Lower bounds from smaller clusters, for a negative biexciton with hole mass 1 and electron masses 10, 1 and 1

Five point charges move in continuous three-dimensional space, with H = Σ pᵢ²/2mᵢ + Σᵢ<ⱼ qᵢqⱼ/rᵢⱼ and ħ = 1. Particles 1 to 5 have charges −1, +1, +1, −1, −1 and masses 10, 1, 1, 1, 1. E is the bottom of the spectrum, at zero total momentum, with identical particles symmetric in space. Labels such as 12 name groups of particles. Bound E by splitting H.

Bounds are rounded outwards (lower ones down, upper ones up). Gaps, and percentages of them, come from the printed numbers.

If H is split into pieces, E is at least the sum of their ground energies. An attraction −g/r with kinetic energy νk²/2, where the momentum k is conjugate to the separation, has the ground energy −g²/(2ν). An isolated pair has ν = 1/mᵢ + 1/mⱼ:
attracting pairs | g | ν | energy alone
12, 13 | 1 | 1.1 | −5/11
24, 25, 34, 35 | 1 | 2 | −0.25

Drop the repulsions (14, 15, 23, 45) and divide each particle's kinetic energy equally among its attractions. Rounded down, the pairs get ν₁₂ = ν₁₃ = 0.3833; ν₂₄ = ν₂₅ = ν₃₄ = ν₃₅ = 5/6, so E ≥ −½[2 × 1/0.3833 + 4 × 1/(5/6)] ≥ −5.0090. Better, particle 1 gives 0.5 to 12 and 0.5 to 13; 2 gives 0.63 to 12, 0.19 to 24 and 0.18 to 25; 3 gives 0.63 to 13, 0.19 to 34 and 0.18 to 35; 4 gives 0.5 to 24 and 0.5 to 34; 5 gives 0.5 to 25 and 0.5 to 35. Then ν₁₂ = ν₁₃ = ν₂₅ = ν₃₅ = 0.68; ν₂₄ = ν₃₄ = 0.69, and E ≥ −½[4 × 1/0.68 + 2 × 1/0.69] ≥ −4.3905.

At zero total momentum p₁ can be eliminated, and any combination Σcₙpₙ with cⱼ − cᵢ = 1 (and c₁ = 0) is conjugate to the separation of i and j. A semidefinite program picks
k₁₂ = p₂ + 0.15p₃ + 0.31p₄ + 0.31p₅, ν₁₂ = 0.79
k₁₃ = 0.15p₂ + p₃ + 0.31p₄ + 0.31p₅, ν₁₃ = 0.79
k₂₄ = −0.35p₂ + 0.09p₃ + 0.65p₄ − 0.02p₅, ν₂₄ = 1.107
k₂₅ = −0.35p₂ + 0.09p₃ − 0.02p₄ + 0.65p₅, ν₂₅ = 1.107
k₃₄ = 0.09p₂ − 0.35p₃ + 0.65p₄ − 0.02p₅, ν₃₄ = 1.107
k₃₅ = 0.09p₂ − 0.35p₃ − 0.02p₄ + 0.65p₅, ν₃₅ = 1.107
To three decimals, Σνk² is 1.097p₂² + 1.097p₃² + 1.088p₄² + 1.088p₅² + 0.195p₂·p₃ + 0.201p₂·p₄ + 0.201p₂·p₅ + 0.201p₃·p₄ + 0.201p₃·p₅ + 0.189p₄·p₅, and twice the kinetic energy is 1.1p₂² + 1.1p₃² + 1.1p₄² + 1.1p₅² + 0.2p₂·p₃ + 0.2p₂·p₄ + 0.2p₂·p₅ + 0.2p₃·p₄ + 0.2p₃·p₅ + 0.2p₄·p₅. Unrounded, the latter minus the former is positive semidefinite. So E ≥ −½[2 × 1/0.79 + 4 × 1/1.107] ≥ −3.0726.

A triple can also keep part of a repulsion. Each takes a positive part of the kinetic form, which fixes its three ν (rounded here, with their shares of the isolated values; the rest of each is spent in triples that lack that pair). Its energy is at least inf (hφ)/φ for its Hamiltonian h and any φ > 0 (Barta). Here log φ is a polynomial of 255 terms in compactified distances, and Bernstein expansions verify the infimum. With optimized shares:
123: potential −0.34/r₁₂ − 0.34/r₁₃ + 0.39/r₂₃, with ν₁₂ = 0.2931 (27%), ν₁₃ = 0.2931 (27%), ν₂₃ = 0.0489 (2.4%). Its pair 12 alone would have −0.1972, and the triple is above −0.19918.
124 (and likewise 125, 134, 135): potential −0.33/r₁₂ − 0.47/r₂₄ + 0.5/r₁₄, with ν₁₂ = 0.3565 (32%), ν₂₄ = 0.7232 (36%), ν₁₄ = 0.0700 (6.4%). Its pair 12 alone would have −0.1527, and the triple is above −0.15438.
245 (and likewise 345): potential −0.28/r₂₄ − 0.28/r₂₅ + 0.5/r₄₅, with ν₂₄ = 0.4312 (22%), ν₂₅ = 0.4312 (22%), ν₄₅ < 0.0001. Its pair 24 alone would have −0.09091, and the triple is above −0.09106.
234 (and likewise 235): potential −0.25/r₂₄ − 0.25/r₃₄ + 0.305/r₂₃, with ν₂₄ = 0.4714 (24%), ν₃₄ = 0.4714 (24%), ν₂₃ = 0.0011 (0.055%). Its pair 24 alone would have −0.06629, and the triple is above −0.06675.
So E ≥ −0.19918 − 4 × 0.15438 − 2 × 0.09106 − 2 × 0.06675 ≥ −1.1324.

From above, 300 correlated Gaussians give E ≤ −0.7567, in ball arithmetic. Relative to that energy:
pieces | E ≥ | gap | seconds
pairs, equal shares | −5.0090 | 562% | –
pairs, tuned shares | −4.3905 | 480% | –
pairs, mixed momenta | −3.0726 | 306% | 0.02
triples | −1.1324 | 50% | 78
Thus −1.1324 ≤ E ≤ −0.7567, from the row for triples. Triples close 84% of the gap that pairs leave.

The rest is uncertified. The triples' own trial energies add up to −1.1226, so up to about 2.6% of their gap comes from bounding them, and the rest from the splitting. With the repulsions dropped, the best triples would give about −2.95. In the Gaussian state the repulsion is 0.518 (14, 15), 0.339 (23) and 0.171 (45), or 44% of the pairs' gap of 2.3159. Each triple's mean in that state exceeds its bound. The last column is the loss, relative to |E|, of the best splitting without that triple and its copies.
triple | mean | excess, over all copies | loss without it
123 | −0.17300 | 0.02618 | 13%
124 (×4) | −0.12251 | 0.12748 | 88%
245 (×2) | −0.03246 | 0.11720 | 14%
234 (×2) | −0.01438 | 0.10474 | 12%

The relaxations' optimal ⟨1/r⟩, beside the Gaussian state's:
pairs | coupling | pairs' optimum | triples' optimum | Gaussians
12, 13 | −1 | 1.27 | 0.63 | 0.654
14, 15 | +1 | dropped | 0.11 | 0.259
23 | +1 | dropped | 0.098 | 0.339
24, 25, 34, 35 | −1 | 0.903 | 0.33 | 0.308
45 | +1 | dropped | under 0.003 | 0.171